Local energies for the Bose–Hubbard model on a wheel with seven spokes

The bonds ⟨ij⟩ are 1–2, 1–7, 1–8, 2–3, 2–8, 3–4, 3–8, 4–5, 4–8, 5–6, 5–8, 6–7, 6–8, 7–8. N bosons have H = −Σ t(bᵢ†bⱼ + bⱼ†bᵢ) + Σ U nᵢ(nᵢ − 1)/2. Enclose the lowest eigenvalue E₀ for
  (a) N = 3; t = 3; U = 1
  (b) N = 3; t = 1; U = 3 on site 8 and 6 elsewhere

Bounds are rounded outwards (lower ones down, upper ones up). Percentages come from the rounded numbers as printed.

(a) Use the symmetric wavefunction ψ of the N positions, labelled by the sites' occupations. A hop from a site with n bosons then carries a factor n. No off-diagonal element is positive, so by Perron–Frobenius some ground state is nonnegative and has every symmetry. Up to the site permutations (1 2 3 4 5 6 7) and (1 2)(3 7)(4 6), the amplitudes (with their weights) are ψ₁ on 30000000 (7), ψ₂ on 21000000 (42), ψ₃ on 20100000 (42), ψ₄ on 20010000 (42), ψ₅ on 20000001 (21), ψ₆ on 11100000 (42), ψ₇ on 11010000 (84), ψ₈ on 11001000 (42), ψ₉ on 11000001 (42), ψ₁₀ on 10101000 (42), ψ₁₁ on 10100001 (42), ψ₁₂ on 10010001 (42), ψ₁₃ on 10000002 (21), ψ₁₄ on 00000003 (1). The weight w counts the configurations that share an amplitude, times N!/Π nᵢ!. H is symmetric for the squared norm Σ wψ², and ⟨H⟩ = Σ wψ(Hψ)/Σ wψ². On the amplitudes, H acts as
  (Hψ)₁ = 3ψ₁ − 18ψ₂ − 9ψ₅
  (Hψ)₂ = −3ψ₁ − 5ψ₂ − 3ψ₃ − 3ψ₅ − 6ψ₆ − 6ψ₉
  (Hψ)₃ = −3ψ₂ + ψ₃ − 3ψ₄ − 3ψ₅ − 6ψ₆ − 6ψ₇ − 6ψ₁₁
  (Hψ)₄ = −3ψ₃ − 2ψ₄ − 3ψ₅ − 6ψ₇ − 6ψ₈ − 6ψ₁₂
  (Hψ)₅ = −3ψ₁ − 6ψ₂ − 6ψ₃ − 6ψ₄ + ψ₅ − 12ψ₉ − 6ψ₁₃
  (Hψ)₆ = −6ψ₂ − 6ψ₃ − 6ψ₇ − 6ψ₉ − 3ψ₁₁
  (Hψ)₇ = −3ψ₃ − 3ψ₄ − 3ψ₆ − 3ψ₇ − 3ψ₈ − 3ψ₉ − 3ψ₁₀ − 3ψ₁₁ − 3ψ₁₂
  (Hψ)₈ = −6ψ₄ − 6ψ₇ − 3ψ₉ − 6ψ₁₀ − 6ψ₁₂
  (Hψ)₉ = −6ψ₂ − 6ψ₅ − 6ψ₆ − 6ψ₇ − 3ψ₈ − 6ψ₁₁ − 6ψ₁₃
  (Hψ)₁₀ = −6ψ₇ − 6ψ₈ − 6ψ₁₀ − 6ψ₁₁ − 3ψ₁₂
  (Hψ)₁₁ = −6ψ₃ − 3ψ₆ − 6ψ₇ − 6ψ₉ − 6ψ₁₀ − 6ψ₁₂ − 6ψ₁₃
  (Hψ)₁₂ = −6ψ₄ − 6ψ₇ − 6ψ₈ − 3ψ₁₀ − 6ψ₁₁ − 6ψ₁₂ − 6ψ₁₃
  (Hψ)₁₃ = −6ψ₅ − 12ψ₉ − 12ψ₁₁ − 12ψ₁₂ − 5ψ₁₃ − 3ψ₁₄
  (Hψ)₁₄ = −63ψ₁₃ + 3ψ₁₄
The row sums are −24, −26, −26, −26, −38, −27, −27, −27, −39, −27, −39, −39, −50, −60, so E₀ ≥ −60 (Gershgorin).

For any positive ψ, the lowest level is a weighted average of the entry-by-entry ratios Hψ/ψ, as the overlap of ψ with that nonnegative ground state shows. So the least ratio is a lower bound (Barta), while ⟨H⟩ is an upper bound. ψ = (1, 1, 1, 1, 2, 1, 1, 1, 2, 1, 2, 2, 3, 5) gives Hψ = (−33, −35, −35, −35, −61, −36, −36, −36, −63, −36, −63, −63, −114, −174), with ratios −33, −35, −35, −35, −30.5, −36, −36, −36, −31.5, −36, −31.5, −31.5, −38, −34.8. The least gives E₀ ≥ −38, and ⟨H⟩ = (−231 − 1470 − 1470 − 1470 − 2562 − 1512 − 3024 − 1512 − 5292 − 1512 − 5292 − 5292 − 7182 − 870)/(7 + 42 + 42 + 42 + 84 + 42 + 84 + 42 + 168 + 42 + 168 + 168 + 189 + 25) ≤ −33.7912.

ψ = (4, 4, 4, 4, 7, 4, 4, 4, 7, 4, 7, 7, 12, 20) gives Hψ = (−123, −131, −131, −131, −233, −135, −135, −135, −240, −135, −240, −240, −414, −696), with ratios of about −30.75, −32.75, −32.75, −32.75, −33.29, −33.75, −33.75, −33.75, −34.29, −33.75, −34.29, −34.29, −34.5, −34.8. The least gives E₀ ≥ −174/5 = −34.8, and ⟨H⟩ = (−3444 − 22008 − 22008 − 22008 − 34251 − 22680 − 45360 − 22680 − 70560 − 22680 − 70560 − 70560 − 104328 − 13920)/(112 + 672 + 672 + 672 + 1029 + 672 + 1344 + 672 + 2058 + 672 + 2058 + 2058 + 3024 + 400) ≤ −33.9464.

Hence −34.8 ≤ E₀ ≤ −33.9464, a gap of 2.5% of the trial energy's depth below the best unsymmetrized configuration (at 0). Numerically (uncertified) E₀ ≈ −33.9662, so the lower bound has 98% of the slack.

(b) Now
  (Hψ)₁ = 18ψ₁ − 6ψ₂ − 3ψ₅
  (Hψ)₂ = −ψ₁ + 4ψ₂ − ψ₃ − ψ₅ − 2ψ₆ − 2ψ₉
  (Hψ)₃ = −ψ₂ + 6ψ₃ − ψ₄ − ψ₅ − 2ψ₆ − 2ψ₇ − 2ψ₁₁
  (Hψ)₄ = −ψ₃ + 5ψ₄ − ψ₅ − 2ψ₇ − 2ψ₈ − 2ψ₁₂
  (Hψ)₅ = −ψ₁ − 2ψ₂ − 2ψ₃ − 2ψ₄ + 6ψ₅ − 4ψ₉ − 2ψ₁₃
  (Hψ)₆ = −2ψ₂ − 2ψ₃ − 2ψ₇ − 2ψ₉ − ψ₁₁
  (Hψ)₇ = −ψ₃ − ψ₄ − ψ₆ − ψ₇ − ψ₈ − ψ₉ − ψ₁₀ − ψ₁₁ − ψ₁₂
  (Hψ)₈ = −2ψ₄ − 2ψ₇ − ψ₉ − 2ψ₁₀ − 2ψ₁₂
  (Hψ)₉ = −2ψ₂ − 2ψ₅ − 2ψ₆ − 2ψ₇ − ψ₈ − 2ψ₁₁ − 2ψ₁₃
  (Hψ)₁₀ = −2ψ₇ − 2ψ₈ − 2ψ₁₀ − 2ψ₁₁ − ψ₁₂
  (Hψ)₁₁ = −2ψ₃ − ψ₆ − 2ψ₇ − 2ψ₉ − 2ψ₁₀ − 2ψ₁₂ − 2ψ₁₃
  (Hψ)₁₂ = −2ψ₄ − 2ψ₇ − 2ψ₈ − ψ₁₀ − 2ψ₁₁ − 2ψ₁₂ − 2ψ₁₃
  (Hψ)₁₃ = −2ψ₅ − 4ψ₉ − 4ψ₁₁ − 4ψ₁₂ + ψ₁₃ − ψ₁₄
  (Hψ)₁₄ = −21ψ₁₃ + 9ψ₁₄
The row sums are 9, −3, −3, −3, −7, −9, −9, −9, −13, −9, −13, −13, −14, −12, so E₀ ≥ −14.

ψ = (1, 2, 2, 2, 3, 3, 3, 3, 4, 3, 4, 4, 5, 6) gives Hψ = (−3, −12, −15, −15, −21, −26, −28, −28, −43, −30, −45, −45, −55, −51), with ratios of about −3, −6, −7.5, −7.5, −7, −8.67, −9.33, −9.33, −10.75, −10, −11.25, −11.25, −11, −8.5. The least gives E₀ ≥ −45/4 = −11.25, and ⟨H⟩ = (−21 − 1008 − 1260 − 1260 − 1323 − 3276 − 7056 − 3528 − 7224 − 3780 − 7560 − 7560 − 5775 − 306)/(7 + 168 + 168 + 168 + 189 + 378 + 756 + 378 + 672 + 378 + 672 + 672 + 525 + 36) ≤ −9.8581.

ψ = (2, 4, 5, 5, 7, 7, 8, 9, 12, 9, 14, 14, 17, 19) gives Hψ = (−9, −36, −44, −49, −70, −72, −83, −84, −123, −94, −137, −143, −176, −186), with ratios of about −4.5, −9, −8.8, −9.8, −10, −10.29, −10.375, −9.33, −10.25, −10.44, −9.79, −10.21, −10.35, −9.79. The least gives E₀ ≥ −94/9 ≥ −10.4445, and ⟨H⟩ = (−126 − 6048 − 9240 − 10290 − 10290 − 21168 − 55776 − 31752 − 61992 − 35532 − 80556 − 84084 − 62832 − 3534)/(28 + 672 + 1050 + 1050 + 1029 + 2058 + 5376 + 3402 + 6048 + 3402 + 8232 + 8232 + 6069 + 361) ≤ −10.0665.

Hence −10.4445 ≤ E₀ ≤ −10.0665, a gap of 3.8% of the trial energy's depth below the best unsymmetrized configuration (at 0). Numerically E₀ ≈ −10.0788, so the lower bound has 97% of the slack.